A few dressed operators in place of all of T1 and T2: 9 electrons in 8 orbitals of O=CH···F···OCHO with F 1.74 Å from C2 and 1.64 Å from O5

The reacting complex O=CH···F···OCHO, with F 1.74 Å from C2 and 1.64 Å from O5, in a straight line. Bond lengths in Å: O5–C6 1.32; C6–H8 1.10. We keep 9 electrons in 8 atom-centred combinations of ROHF/6-31G orbitals of the doublet, and freeze the other 38. They are 1 = sp(O5→C6), 2 = sp(C6→O5), 3 = p(F→C2), 4 = sp(C2→F), 5 = sp(C6→H8), 6 = s(H8), 7 = p(F), 8 = p(O5).

H = Σ h_pq E_pq + ½ Σ (pq|rs)(E_pq E_rs − δ_qr E_ps), where E_pq = a_p†a_q + b_p†b_q, and a and b annihilate up and down electrons. Our bounds are for this finite model, defined by these rounded integrals, with h_pq = h_qp, (pq|rs) = (qp|rs) = (rs|pq) and all others zero. Repulsion integrals under 5 were replaced by their mean field. All energies are in millihartree.
h11 = −4188, h22 = −3364, h33 = −4161, h44 = −2194, h55 = −3179, h66 = −2359, h77 = −4084, h88 = −3821, h12 = −638, h13 = 29, h14 = 18, h15 = −2, h16 = −39, h17 = 17, h18 = 86, h23 = 6, h24 = 8, h25 = −209, h26 = −56, h27 = 2, h28 = 12, h34 = −207, h35 = 7, h36 = 12, h37 = −5, h38 = −123, h46 = −1, h47 = −1, h48 = −43, h56 = −427, h57 = −10, h58 = −115, h67 = −4, h68 = 26, h78 = −7
(11|11) = 1068, (11|22) = 557, (11|33) = 301, (11|44) = 168, (11|55) = 408, (11|66) = 271, (11|77) = 296, (11|88) = 813, (22|22) = 782, (22|33) = 233, (22|44) = 146, (22|55) = 646, (22|66) = 363, (22|77) = 236, (22|88) = 434, (33|33) = 948, (33|44) = 388, (33|55) = 191, (33|66) = 148, (33|77) = 826, (33|88) = 348, (44|44) = 660, (44|55) = 129, (44|66) = 107, (44|77) = 344, (44|88) = 181, (55|55) = 842, (55|66) = 500, (55|77) = 194, (55|88) = 341, (66|66) = 799, (66|77) = 150, (66|88) = 247, (77|77) = 893, (77|88) = 339, (88|88) = 837
(12|12) = 17, (15|15) = 5, (18|18) = 84, (25|25) = 61, (26|26) = 8, (28|28) = 6, (34|34) = 10, (37|37) = 48, (38|38) = 5, (56|56) = 13, (78|78) = 5
(11|12) = 21, (11|15) = −37, (11|17) = 12, (11|25) = 35, (11|26) = 13, (11|28) = −6, (11|38) = −15, (11|48) = 17, (11|56) = −8, (22|12) = 41, (22|25) = 23, (22|26) = 18, (22|27) = 5, (22|28) = 5, (22|48) = 6, (22|56) = −20, (22|58) = 7, (33|15) = −9, (33|18) = −20, (33|23) = 9, (33|26) = 9, (33|28) = −14, (33|34) = −11, (33|38) = −7, (33|67) = 5, (33|68) = −6, (44|18) = −6, (44|28) = −5, (44|34) = 7, (55|12) = 8, (55|15) = 18, (55|18) = 12, (55|25) = 20, (55|28) = 15, (55|56) = 5, (55|57) = −6, (55|58) = −5, (66|15) = 10, (66|16) = 5, (66|18) = 11, (66|25) = 11, (66|26) = −35, (66|28) = 12, (66|56) = 24, (66|68) = 6, (77|15) = −9, (77|18) = −18, (77|23) = 7, (77|26) = 9, (77|27) = −5, (77|28) = −14, (77|34) = −9, (77|38) = −8, (77|67) = 5, (77|68) = −6, (88|13) = −5, (88|15) = −28, (88|17) = 5, (88|25) = 28, (88|26) = 11, (88|28) = −9, (88|38) = −13, (88|48) = 20, (88|58) = −5
(12|25) = 8, (12|58) = 5, (18|25) = 15, (18|28) = 5, (25|26) = −6, (25|28) = 8, (25|58) = 5

Can we bound the energy E of the lowest doublet to within 0.7 with a few well-chosen sums of cubic operators? The variational 2-RDM (two-electron reduced density matrix) lower bound, or bootstrap, is a semidefinite program. Its unknowns are the one- and two-body moments (expectation values), and it minimizes ⟨H⟩ under conditions that the true state meets. The moments that it finds, the minimizer, need not be those of any state. They can be taken real, and averaged over spin rotations. For an open shell, averaging over rotations makes the program smaller but the bound weaker. We start with the sum rules ⟨N⟩ = 9, ⟨E_pq N⟩ = 9⟨E_pq⟩ and ⟨S²⟩ = ¾, and with ⟨O†O⟩ ≥ 0 for every O that removes two electrons (the P condition), adds two (Q) or moves one (G). The three-index conditions T1 and T2 are large, so we impose them only on a few chosen operators, such as eigenvectors of their matrices at the current minimizer. Each can give a separate inequality, or a row of a small matrix, which covers their combinations too. At each step we try further conditions, shortlist them by their results, and from that list keep the cheapest that meets the target, or else the cheapest that gains at least three quarters as much as the best.

For orbital 1, say, α1 = a1†a1, β1 = b1†b1, α1′ = 1 − α1, n1 = E11, q1 = n1 − 1, and S1 is its spin. A configuration lists the number of electrons in each orbital. The upper bound comes from a trial state, here the lowest doublet eigenvector, at −21240.43. Its main configurations, with their weights rounded down, are 11111121 14.5%, 11201121 11.4%, 20111121 10.1%, 20201121 7.5%, 11112021 7.1%, 20112021 5.5%. Numbers are computed in floating point unless they are called proved. Proved bounds are rounded outwards. Unproved energies and gains can be off by 1 in their last digit, as we round them so that they add up. Working uses the printed numbers, an expectation value given without working uses the unrounded moments, and a 0 may be a small number rounded.

Step 1. P, Q and G give −21250.93, which leaves a gap of 10.50. We show a few of the moments, rounded, in units of 10⁻⁴. We mostly pick ones that differ a lot from the trial state's, or that a test below depends on.
moment | meaning | trial state | minimizer
S1·S8 | spin correlation of sp(O5→C6) and p(O5) | 188 | 372
S2·S8 | spin correlation of sp(C6→O5) and p(O5) | −206 | −416
S3·S8 | spin correlation of p(F→C2) and p(O5) | −901 | −1035
E83 | an electron from p(F→C2) to p(O5) | 3206 | 3383
E85 | an electron from sp(C6→H8) to p(O5) | 1746 | 1860
E84n8 | an electron from sp(C2→F) to p(O5), times electrons in p(O5) | 840 | 748
E34E83 | electrons from sp(C2→F) to p(F→C2) and from p(F→C2) to p(O5) | 2640 | 3000
Against the trial state, the minimizer changes the terms of H that move no electrons by −10.2. Among the others, it saves most on moving an electron from p(F→C2) to p(O5) (−6.2), then an electron from sp(C6→H8) to p(O5) (−2.9).

Erdahl's T1 condition is ⟨O†O + OO†⟩ ≥ 0 for any sum O of products of three annihilators. The three-body terms cancel. T2 is like T1, but for products of a creator followed by two annihilators.
We count one eigenvector for each spin multiplet, and mark the quartets with a star. T1's lowest eigenvalues are −99, −57, −49, −45, −39, −37, −35, −34, −33, −28, −27, −27, −25, −25*. T2's lowest eigenvalues are −147, −130, −105, −89, −74, −70, −66*, −66, −64, −62, −60, −59, −58, −57. The lowest eigenvector of T2 begins 0.50 a4†b8a8 − 0.36 a4†a8b4 − 0.33 a3†a8b3 − 0.27 a3†b8a8 − 0.26 b4†b8b4. These terms carry 63% of its weight, and on their own give ⟨O†O + OO†⟩ = 423, so the small terms are what makes it negative.

To find the numbered tests, we scan thousands of simple three-index inequalities at the minimizer, and pick a few that it breaks, favouring short ones with a large estimated gain.

(1) This tests the amplitude for moving an electron from sp(C2→F) to p(O5) with the T1 operators u = a3a4b8, v = a3a4b4 and w = a3a8b8, writing (u,v) for ⟨u†v + vu†⟩.
(u,u) = ⟨α3α4β8 + α3′α4′β8′⟩ = ⟨1 − α3 − α4 − β8 + α3α4 + α3β8 + α4β8⟩ = 184
(v,v) = ⟨α3α4β4 + α3′α4′β4′⟩ = ⟨1 − α3 − α4 − β4 + α3α4 + α3β4 + α4β4⟩ = 258
(w,w) = ⟨α3α8β8 + α3′α8′β8′⟩ = ⟨1 − α3 − α8 − β8 + α3α8 + α3β8 + α8β8⟩ = 397
(u,v) = ⟨−b8†b4 + b8†b4α3 + b8†b4α4⟩ = 201
(u,w) = ⟨−a8†a4 + a8†a4α3 + a8†a4β8⟩ = −263
(v,w) = ⟨a8†b8†b4a4⟩ = −104
For O = 2u − v + w, (O,O) = 4(184) + 258 + 397 − 4(201) + 4(−263) − 2(−104) = −257, which is impossible. The trial state gives 111.

T2′ extends T2 by letting each of its two squares add its own single annihilators, on any of the same orbitals, to O. Three sets in braces give the orbitals for each of O's three factors. Eigenvectors halfway to the trial state are taken at the mean of its moments and the minimizer's.
A condition's cost is its number of Lagrange multipliers: one for an equation or inequality, and r(r + 1)/2 for each spin block with r rows, which makes 6304 for P, Q and G. Its gain is the rise in the bound when we add it and solve again.
condition | cost | gain
lowest T1 eigenvector | 1 | 0.82
lowest T2 eigenvector | 1 | 1.27
(1) with any coefficients | 6 | 0.31
12 lowest T1 eigenvectors as separate inequalities | 12 | 1.70
12 lowest T2 eigenvectors as separate inequalities | 12 | 2.00
12 lowest T2 eigenvectors as one matrix | 67 | 2.38
12 lowest T2 eigenvectors halfway to the trial state as one matrix | 67 | 3.28
12 lowest T1 eigenvectors as one matrix | 78 | 2.12
24 lowest T1 eigenvectors as one matrix | 220 | 2.63
T2′ on the commutators [H, a_p] | 300 | 0.00
T2 on {3,4,8}†{4,8}{3,4,8} | 345 | 1.16
We keep the 12 lowest T2 eigenvectors halfway to the trial state as one matrix, and the gap falls to 7.22.

Step 2.
moment | meaning | trial state | minimizer
q1q8 | excess electrons in sp(O5→C6) times excess electrons in p(O5) | −52 | −128
S1·S8 | spin correlation of sp(O5→C6) and p(O5) | 188 | 310
S2·S8 | spin correlation of sp(C6→O5) and p(O5) | −206 | −368
E83 | an electron from p(F→C2) to p(O5) | 3206 | 3331
E85 | an electron from sp(C6→H8) to p(O5) | 1746 | 1884

T1's lowest eigenvalues are −57, −47, −42, −41, −40, −34, −33, −30, −29, −27, −26, −25*, −23, −23. T2's lowest eigenvalues are −87, −81, −76, −66, −65, −61, −58, −56, −54, −53, −52, −51, −49, −48. The lowest eigenvector of T2 begins 0.37 a3†b4a4 + 0.23 b4†b4b3 + 0.22 a4†b4a3 − 0.20 a4†b3a3 − 0.19 a3†a8b4. These terms carry 31% of its weight, and on their own give ⟨O†O + OO†⟩ = 1714.

(2) This tests the amplitude for moving two electrons from sp(C6→H8) and s(H8) to sp(C6→O5) and p(O5) with the T1 operators u = a1a2a8 and v = a1a5a6.
(u,u) = ⟨α1α2α8 + α1′α2′α8′⟩ = ⟨1 − α1 − α2 − α8 + α1α2 + α1α8 + α2α8⟩ = 10000 − 6280 − 3733 − 5252 + 31 + 3337 + 1888 = −9, which is already impossible
(v,v) = ⟨α1α5α6 + α1′α5′α6′⟩ = ⟨1 − α1 − α5 − α6 + α1α5 + α1α6 + α5α6⟩ = 10000 − 6280 − 5696 − 4251 + 3613 + 2653 + 76 = 115
(u,v) = ⟨a2†a8†a6a5⟩ = 22
For O = 6u − v, (O,O) = 36(−9) + 115 − 12(22) = −473, which is impossible. The trial state gives 247. Mixing in 473/720 ≈ 66% of the trial state would repair it, so alone it can close at most that much of the gap.

To search for good orbitals for a type of condition, we estimate the gains of many choices, solve with up to three of the most promising, and list the best. Other candidates may just take the orbitals of a numbered test. In all we solve with 11 conditions, and list 10.
condition | cost | gain
lowest T1 eigenvector | 1 | 0.29
(2) alone | 1 | 0.17
12 lowest T1 eigenvectors as separate inequalities | 12 | 0.64
12 lowest T2 eigenvectors as separate inequalities | 12 | 0.55
12 lowest T1 eigenvectors as one matrix | 67 | 0.92
12 lowest T2 eigenvectors as one matrix | 78 | 0.73
24 lowest T1 eigenvectors as one matrix | 220 | 1.33
T2 on {1,2,8}†{1,8}{2,8} | 276 | 0.12
24 lowest T2 eigenvectors as one matrix | 277 | 1.20
12 lowest T2 eigenvectors in one matrix with those kept | 277 | 1.07
We keep the 24 lowest T1 eigenvectors as one matrix, and the gap falls to 5.89.

Step 3.
moment | meaning | trial state | minimizer
q1q8 | excess electrons in sp(O5→C6) times excess electrons in p(O5) | −52 | −122
S2·S8 | spin correlation of sp(C6→O5) and p(O5) | −206 | −292
S5·S8 | spin correlation of sp(C6→H8) and p(O5) | −224 | −314
E83 | an electron from p(F→C2) to p(O5) | 3206 | 3310
E85 | an electron from sp(C6→H8) to p(O5) | 1746 | 1855

T1's lowest eigenvalues are −28, −25, −22, −21, −17, −17, −16, −15, −13, −13*, −12, −11*, −10, −10. T2's lowest eigenvalues are −39, −37, −35, −34, −33, −32, −31, −30, −29, −29, −28*, −28, −27, −26. The lowest eigenvector of T2 begins 0.20 a4†b8a8 + 0.16 a6†a8b6 + 0.15 a1†a8b1 − 0.15 a2†a4b2 + 0.15 a3†b8a8. These terms carry 13% of its weight, and on their own give ⟨O†O + OO†⟩ = 233.

(3) This tests the amplitude for moving two electrons from sp(C6→H8) and s(H8) to sp(C6→O5) and p(O5) with the T1 operators u = a1a2a8, v = a5a6a8 and w = a1a5a6.
(u,u) = ⟨α1α2α8 + α1′α2′α8′⟩ = ⟨1 − α1 − α2 − α8 + α1α2 + α1α8 + α2α8⟩ = −1, which is already impossible
(v,v) = ⟨α5α6α8 + α5′α6′α8′⟩ = ⟨1 − α5 − α6 − α8 + α5α6 + α5α8 + α6α8⟩ = 8
(w,w) = ⟨α1α5α6 + α1′α5′α6′⟩ = ⟨1 − α1 − α5 − α6 + α1α5 + α1α6 + α5α6⟩ = 109
(u,v) = ⟨a5†a6†a2a1⟩ = 1
(u,w) = ⟨a2†a8†a6a5⟩ = 16
(v,w) = ⟨−a8†a1 + a8†a1α5 + a8†a1α6⟩ = −16
For O = 5u − 2v − w, (O,O) = 25(−1) + 4(8) + 109 − 20(1) − 10(16) + 4(−16) = −128, which is impossible. The trial state gives 159. So alone it can close at most 128/287 ≈ 45% of the gap.

We solve with 11 conditions, and list 10.
condition | cost | gain
lowest T1 eigenvector | 1 | 0.08
lowest T2 eigenvector | 1 | 0.25
(3) alone | 1 | 0.03
12 lowest T1 eigenvectors as separate inequalities | 12 | 0.33
12 lowest T2 eigenvectors as separate inequalities | 12 | 0.39
12 lowest T1 eigenvectors as one matrix | 58 | 0.46
12 lowest T2 eigenvectors as one matrix | 67 | 0.56
T1 on {2}{1,5,6}{1,2,6,8} | 174 | 0.14
12 lowest T2 eigenvectors in one matrix with those kept | 256 | 0.80
12 lowest T1 eigenvectors in one matrix with those kept | 486 | 0.77
We keep the 12 lowest T2 eigenvectors in one matrix with those kept, and the gap falls to 5.09.

Step 4.
moment | meaning | trial state | minimizer
S2·S8 | spin correlation of sp(C6→O5) and p(O5) | −206 | −261
S3·S8 | spin correlation of p(F→C2) and p(O5) | −901 | −984
E83 | an electron from p(F→C2) to p(O5) | 3206 | 3270
E85 | an electron from sp(C6→H8) to p(O5) | 1746 | 1811
E61E52 | electrons from sp(O5→C6) to s(H8) and from sp(C6→O5) to sp(C6→H8) | 63 | 137
Against the trial state, the minimizer changes the terms of H that move no electrons by −4.9. Among the others, it saves most on moving an electron from p(F→C2) to p(O5) (−2.2), then an electron from sp(C6→H8) to p(O5) (−1.6).

T1's lowest eigenvalues are −17, −16, −14, −13, −12, −11, −10*, −9.8, −9.0, −8.9, −8.5*, −8.2, −7.8, −7.3. T2's lowest eigenvalues are −26, −25, −24, −23, −22, −21, −20, −19*, −19, −18, −18, −17, −17, −17. The lowest eigenvector of T2 begins 0.24 b8†b4b3 − 0.17 a6†b8a8 + 0.17 b1†b6b5 + 0.15 a3†a8b3 + 0.15 a5†b8a8. These terms carry 16% of its weight, and on their own give ⟨O†O + OO†⟩ = 152.

(4) This tests the amplitude for moving two electrons from sp(C6→H8) and s(H8) to sp(O5→C6) and p(O5) with the T1 operators u = a1a2a8, v = a5a6a8 and w = a2a5a6.
(u,u) = ⟨α1α2α8 + α1′α2′α8′⟩ = ⟨1 − α1 − α2 − α8 + α1α2 + α1α8 + α2α8⟩ = 2
(v,v) = ⟨α5α6α8 + α5′α6′α8′⟩ = ⟨1 − α5 − α6 − α8 + α5α6 + α5α8 + α6α8⟩ = 8
(w,w) = ⟨α2α5α6 + α2′α5′α6′⟩ = ⟨1 − α2 − α5 − α6 + α2α5 + α2α6 + α5α6⟩ = 70
(u,v) = ⟨a5†a6†a2a1⟩ = 1
(u,w) = ⟨−a1†a8†a6a5⟩ = −14
(v,w) = ⟨−a8†a2 + a8†a2α5 + a8†a2α6⟩ = −21
For O = 3u + 2v + w, (O,O) = 9(2) + 4(8) + 70 + 12(1) + 6(−14) + 4(−21) = −36, which is impossible. The trial state gives 66.

We solve with 11 conditions, and list 10.
condition | cost | gain
lowest T2 eigenvector | 1 | 0.15
(4) with any coefficients | 6 | 0.02
12 lowest T1 eigenvectors as separate inequalities | 12 | 0.35
12 lowest T2 eigenvectors as separate inequalities | 12 | 0.34
24 lowest T1 eigenvectors as separate inequalities | 24 | 0.37
12 lowest T1 eigenvectors as one matrix | 58 | 0.55
12 lowest T2 eigenvectors as one matrix | 67 | 0.45
T2 on {1,2}†{2,8}{1,7,8} | 308 | 0.02
12 lowest T1 eigenvectors in one matrix with those kept | 486 | 0.74
12 lowest T2 eigenvectors in one matrix with those kept | 567 | 0.69
We keep the 12 lowest T1 eigenvectors in one matrix with those kept, and the gap falls to 4.35.

Step 5.
moment | meaning | trial state | minimizer
q2q8 | excess electrons in sp(C6→O5) times excess electrons in p(O5) | 4 | 46
S1·S8 | spin correlation of sp(O5→C6) and p(O5) | 188 | 219
S2·S8 | spin correlation of sp(C6→O5) and p(O5) | −206 | −240
E85 | an electron from sp(C6→H8) to p(O5) | 1746 | 1786
E52² | a pair from sp(C6→O5) to sp(C6→H8) | −55 | −119

T1's lowest eigenvalues are −12, −10, −10, −9.0, −8.8, −7.6, −7.5, −6.9, −6.5*, −6.2, −5.8, −5.6*, −5.4, −5.0. T2's lowest eigenvalues are −19, −18, −17, −17, −17, −15, −15, −14, −14, −14, −13, −13, −12, −12. The lowest eigenvector of T2 begins 0.22 b2†b6b5 + 0.22 b8†b2b1 + 0.21 b1†b6b5 − 0.19 a6†b6a1 + 0.17 a6†a8b6. These terms carry 21% of its weight, and on their own give ⟨O†O + OO†⟩ = 191.

condition | cost | gain
lowest T2 eigenvector | 1 | 0.15
12 lowest T1 eigenvectors as separate inequalities | 12 | 0.20
12 lowest T2 eigenvectors as separate inequalities | 12 | 0.25
12 lowest T1 eigenvectors as one matrix | 58 | 0.27
12 lowest T2 eigenvectors as one matrix | 78 | 0.36
24 lowest T1 eigenvectors as one matrix | 205 | 0.45
12 lowest T2 eigenvectors in one matrix with those kept | 598 | 0.52
12 lowest T1 eigenvectors in one matrix with those kept | 856 | 0.44
We keep the 24 lowest T1 eigenvectors as one matrix, and the gap falls to 3.90.

Step 6.
moment | meaning | trial state | minimizer
q1q8 | excess electrons in sp(O5→C6) times excess electrons in p(O5) | −52 | −99
q2q8 | excess electrons in sp(C6→O5) times excess electrons in p(O5) | 4 | 48
S2·S6 | spin correlation of sp(C6→O5) and s(H8) | −52 | −66
E83 | an electron from p(F→C2) to p(O5) | 3206 | 3222
E85 | an electron from sp(C6→H8) to p(O5) | 1746 | 1781

T1's lowest eigenvalues are −8.9, −6.8, −5.7, −5.6, −4.9, −4.8, −4.6, −4.4*, −3.6, −3.4, −3.3, −3.3*, −3.0, −2.6. T2's lowest eigenvalues are −15, −14, −14, −13, −12, −12, −11, −11, −11, −9.4, −9.2, −9.1, −9.0*, −8.8. The lowest eigenvector of T2 begins 0.23 b8†b2b1 + 0.22 a1†a8b1 + 0.21 a2†a8b2 + 0.19 a4†b8a8 + 0.18 a6†a8b6. These terms carry 21% of its weight, and on their own give ⟨O†O + OO†⟩ = 124.

condition | cost | gain
lowest T2 eigenvector | 1 | 0.17
12 lowest T1 eigenvectors as separate inequalities | 12 | 0.11
12 lowest T2 eigenvectors as separate inequalities | 12 | 0.24
12 lowest T1 eigenvectors halfway to the trial state as one matrix | 51 | 0.19
12 lowest T1 eigenvectors as one matrix | 58 | 0.14
12 lowest T2 eigenvectors as one matrix | 78 | 0.31
12 lowest T2 eigenvectors in one matrix with those kept | 598 | 0.48
12 lowest T1 eigenvectors in one matrix with those kept | 1861 | 0.49
We keep the 12 lowest T2 eigenvectors in one matrix with those kept, and the gap falls to 3.42.

We stop here, at our limit of six steps.

These six additions cost 1832, and fall short of the target. Leaving out each addition in turn would lose 0.00, 0.00, 0.00, 0.56, 0.54 and 0.48. For comparison, P, Q and G would leave 3.68 with all of T1 at a cost of 15792, or 0.32 with all of T2′ at a cost of 164856.

For the member of the multiplet with Sz = S, which S₊ annihilates, instead of the average over rotations, P, Q and G alone would cost 18200 and leave an energy gap of 4.36.

For the conditions that we kept, the Lagrange multipliers write H as a constant plus terms with nonnegative expectation values (a sum-of-squares certificate, too long to print). Rounding them and the trial state, checking in exact arithmetic and rounding the result outwards proves −21243.86 ≤ E ≤ −21240.43.
Evaluating the certificate in the trial state shows where the remaining gap is, rounded so as to add up: 0.10 in P, 0.29 in Q, 0.99 in G, 0.05 in step 3's addition, 0.52 in step 4's addition, 0.43 in step 5's addition and 1.04 in step 6's addition. The other conditions have under 0.01 each.